Weighted clusters for a compass-type model on the doubled body-centred cubic lattice, K = (1, 1)

Spins 1/2 with Pauli matrices σ = (X, Y, Z) sit on the infinite doubled body-centred cubic lattice (two copies, or layers, joined site by site). Its 3D cell has four sites (A1 to A4), and A3(−1,−1,0) is A3 shifted by (−1,−1,0) cells. Each cell's 18 bonds form two symmetry classes:
class 1, K₁ = 1: x-bonds A1–A3, A1–A3(−1,−1,0), A1–A3(−1,0,−1), A1–A3(0,−1,−1), A2–A4(−1,0,0), A2–A4(0,−1,0), A2–A4(0,0,−1), A2–A4(−1,−1,−1); y-bonds A1–A3(−1,0,0), A1–A3(0,−1,0), A1–A3(0,0,−1), A1–A3(−1,−1,−1), A2–A4, A2–A4(−1,−1,0), A2–A4(−1,0,−1), A2–A4(0,−1,−1) (in a layer, making separate nets)
class 2, K₂ = 1: z-bonds A1–A2, A3–A4 (rungs, making dimers)
H = Σ K σᵞᵢσᵞⱼ counts each bond once. Here γ is the bond's own axis. Bound the ground-state energy per site, e.

Bounds are rounded outwards (lower ones down, upper ones up). Unless stated otherwise, gaps and percentages come from the printed numbers.

Let k₁, k₂ be the means of ⟨σᵞσᵞ⟩ over each class. Then e = 4k₁ + 0.5 k₂. A symmetry that permutes the bonds' axes permutes X, Y and Z with them, by a rotation that includes time reversal if the permutation is odd. A site's half of its bonds splits by axis into anticommuting sums, with norms (2, 2, 0.5) at A1. Their squares add, so e ≥ −√(2² + 2² + 0.5²) ≥ −2.8723.

Any state bounds e from above. These repeat a unit along the given cell vectors, perhaps with commuting or disjoint gates on top, so that interval arithmetic can evaluate them on the infinite lattice.
optimized unit | repeated by | e ≤
four unentangled spins | (1,0,0) (0,1,0) (0,0,1) | −2 + 10⁻⁶
four spins with 18 commuting gates exp(−iθSᶻSᶻ), one a bond, in local axes | (1,0,0) (0,1,0) (0,0,1) | −2.1515
one 16-site cluster | (1,1,−1) (1,0,1) (1,−1,−1) | −2.0822
one 16-site cluster joined by four 4-site gates | (1,1,1) (1,1,−1) (1,−1,1) | −2.1131

For Anderson's cluster bound, spread one cell's total couplings, 16 for k₁ and 2 for k₂, over the matching terms in a cluster, to make an operator W. Averaged over its symmetry copies, ⟨W⟩ = 4e in the ground state, so e ≥ λ/4 for its lowest eigenvalue λ. The weights can be tuned, and other terms added with weights that cancel over equivalent places, since neither changes that average. These are six of 43 clusters tried with tuned weights, each the best trade-off of bound and simplicity in its size range, except IV, picked as a weaker contrast:
I, a class-1 square with one of its 26 neighbours: A1, A3, A1(1,0,0), A3(0,−1,−1), A4(0,−1,−1)
II, a class-1 square with three of its 26 neighbours: A1, A3, A1(1,0,0), A3(0,−1,−1), A4(0,−1,−1), A3(0,−1,0), A3(0,0,−1)
III, a class-1 square with five of its 26 neighbours: A1, A3, A1(1,0,0), A3(0,−1,−1), A4(0,−1,−1), A3(0,−1,0), A3(0,0,−1), A2, A2(1,0,0)
IV, A1 with its nine neighbours: A1, A2, A3, A3(−1,0,0), A3(0,−1,0), A3(0,0,−1), A3(−1,−1,0), A3(−1,0,−1), A3(0,−1,−1), A3(−1,−1,−1)
V, a class-1 square with seven of its 26 neighbours: A1, A3, A1(1,0,0), A3(0,−1,−1), A4(0,−1,−1), A3(0,−1,0), A3(0,0,−1), A1(0,−1,0), A1(0,0,−1), A1(1,−1,0), A1(1,0,−1)
VI, a class-1 square with nine of its 26 neighbours: A1, A3, A1(1,0,0), A3(0,−1,−1), A4(0,−1,−1), A3(0,−1,0), A3(0,0,−1), A1(0,−1,0), A1(0,0,−1), A1(1,−1,0), A1(1,0,−1), A3(1,−1,−1), A3(−1,−1,−1)

The table has certified lower bounds on e, with the number of free weights in brackets. The gap is from a row's best bound to the best trial state's energy, relative to that energy's magnitude, 2.1515.
cluster | sites | bonds by class | equal weights | tuned weights | added pair terms | added four-site terms | gap | seconds
I | 5 | 4+1 | −2.9143 | −2.8723 (1) | −2.8723 (4) | −2.8723 (6) | 34% | 0.1
II | 7 | 8+1 | −2.6672 | −2.6092 (2) | −2.5860 (13) | −2.5548 (77) | 19% | 0.7
III | 9 | 10+3 | −2.5936 | −2.5383 (4) | −2.5316 (33) | not run | 18% | 0.5
IV | 10 | 8+1 | −2.8723 | none free | −2.3881 (2) | −2.3870 (4) | 11% | 0.7
V | 11 | 16+1 | −2.4931 | −2.4352 (4) | −2.3571 (36) | not run | 9.6% | 10
VI | 13 | 22+1 | −2.6145 | −2.4006 (6) | −2.3405 (60)* | not run | 8.8% | 65
A * marks a search that stopped early. On VI, tuned weights close 46% of the gap from −2.6145 and added pair terms 13%.

Number the sites of VI from 1 to 13. Each row's terms share its weight evenly.
for | terms | equal weight | mean in a ground state of that W | tuned weight
k₁ | 1–2, 2–3 | 16/11 | −0.548 | 0.6
k₁ | 1–4, 3–4 | 16/11 | −0.298 | 3.8
k₁ | 1–6, 1–7, 3–6, 3–7 | 32/11 | −0.610 | 2.2
k₁ | 1–13, 3–12 | 16/11 | −0.423 | 1
k₁ | 4–8, 4–9, 4–10, 4–11 | 32/11 | −0.292 | 5.6
k₁ | 6–8, 6–10, 7–9, 7–11 | 32/11 | −0.665 | 1.7
k₁ | 8–13, 9–13, 10–12, 11–12 | 32/11 | −0.854 | 1.1
k₂ | 4–5 | 2 | −0.783 | 2
Equal weights let k₁ be −0.854 on 8–13 but −0.292 on the equivalent 4–8. Tuning gives these two terms the weights 0.28 and 1.4, and both means become −0.555 in a mixture of the tuned W's lowest states. With these rounded weights, interval Cholesky factorization proves W ≥ −9.6027, so e ≥ −2.4007. The table's −2.4006 comes from a separate certificate, with the weights tuned to seven decimals.

That optimum still tells apart operators that the lattice makes equivalent. Added terms equalize the sets (a), (b) and (c) in turn, each the best of up to four tried, using 14 of the 54 further free weights.
set | added terms | mean just before its turn | weight
(a) | X₁X₁₀, X₁X₁₁, Y₃Y₈, Y₃Y₉ | 0.586 | 2.56
(a) | X₃X₈, X₃X₉, Y₁Y₁₀, Y₁Y₁₁ | 0.487 | 0.78
(a) | X₂X₄, Y₂Y₄ | 0.449 | −5.55
(a) | X₆X₇, Y₆Y₇ | 0.518 | 0.11
(a) | X₆X₁₂, X₇X₁₂, Y₆Y₁₃, Y₇Y₁₃ | 0.526 | 0.19
(a) | X₆X₁₃, X₇X₁₃, Y₆Y₁₂, Y₇Y₁₂ | 0.532 | 0.24
(a) | X₈X₉, Y₁₀Y₁₁ | 0.498 | 0.36
(a) | X₁₀X₁₁, Y₈Y₉ | 0.624 | 1.31
(b) | X₃X₁₃, Y₁Y₁₂ | −0.519 | 0.29
(b) | X₂X₁₀, X₂X₁₁, Y₂Y₈, Y₂Y₉ | −0.570 | −1.38
(b) | X₇X₈, X₆X₉, Y₇Y₁₀, Y₆Y₁₁ | −0.518 | 0.57
(b) | X₈X₁₂, X₉X₁₂, Y₁₀Y₁₃, Y₁₁Y₁₃ | −0.512 | 0.52
(c) | Z₁Z₁₀, Z₁Z₁₁, Z₃Z₈, Z₃Z₉ | −0.095 | 1.02
(c) | Z₂Z₄ | −0.171 | −1.87
(c) | Z₆Z₇ | −0.094 | 0.08
(c) | Z₆Z₁₂, Z₇Z₁₂, Z₆Z₁₃, Z₇Z₁₃ | −0.095 | 0.27
(c) | Z₈Z₉, Z₁₀Z₁₁ | −0.093 | 0.5
The eight earlier weights are now −0.56, 4.7, 0.61, 0.3, 9.79, 0.57, 0.59, 2. With this rounding, W ≥ −9.3620, so e ≥ −2.3405, a gain of 0.0602. With unrounded weights, the three steps bring 74%, 10% and 16% of the gain.

So −2.3405 ≤ e ≤ −2.1515, which is 0.1515 to 0.3405 below the unentangled state's −2.
uncertified mean | optimum of cluster VI | best trial state | difference × coefficient in e
k₁ | −0.5578 | −0.5232 | 0.1384
k₂ | −0.2178 | −0.1176 | 0.0501
The last column adds up to 0.1885, which differs from cluster VI's gap of 0.1890 as its optimum's means are only approximate.

Retuning cluster V, without added terms, at other values of K₂ gives these bounds, beside its uncertified means:
K₂ | e ≥ | k₁ | k₂
0.25 | −2.3402 | −0.58 | −0.12
0.5 | −2.3622 | −0.58 | −0.22
0.75 | −2.3947 | −0.57 | −0.29
1.25 | −2.4821 | −0.56 | −0.40
1.5 | −2.5345 | −0.55 | −0.44
2 | −2.6533 | −0.54 | −0.51
Used as a trial state at another K₂, the original ground state has energy e + (0.5 k₂)(K₂ − 1), which can't be below that row's bound. Since e ≤ −2.1515, K₂ = 0.25 gives k₂ ≤ (−2.3402 + 2.1515)/(−0.375) ≤ 0.504.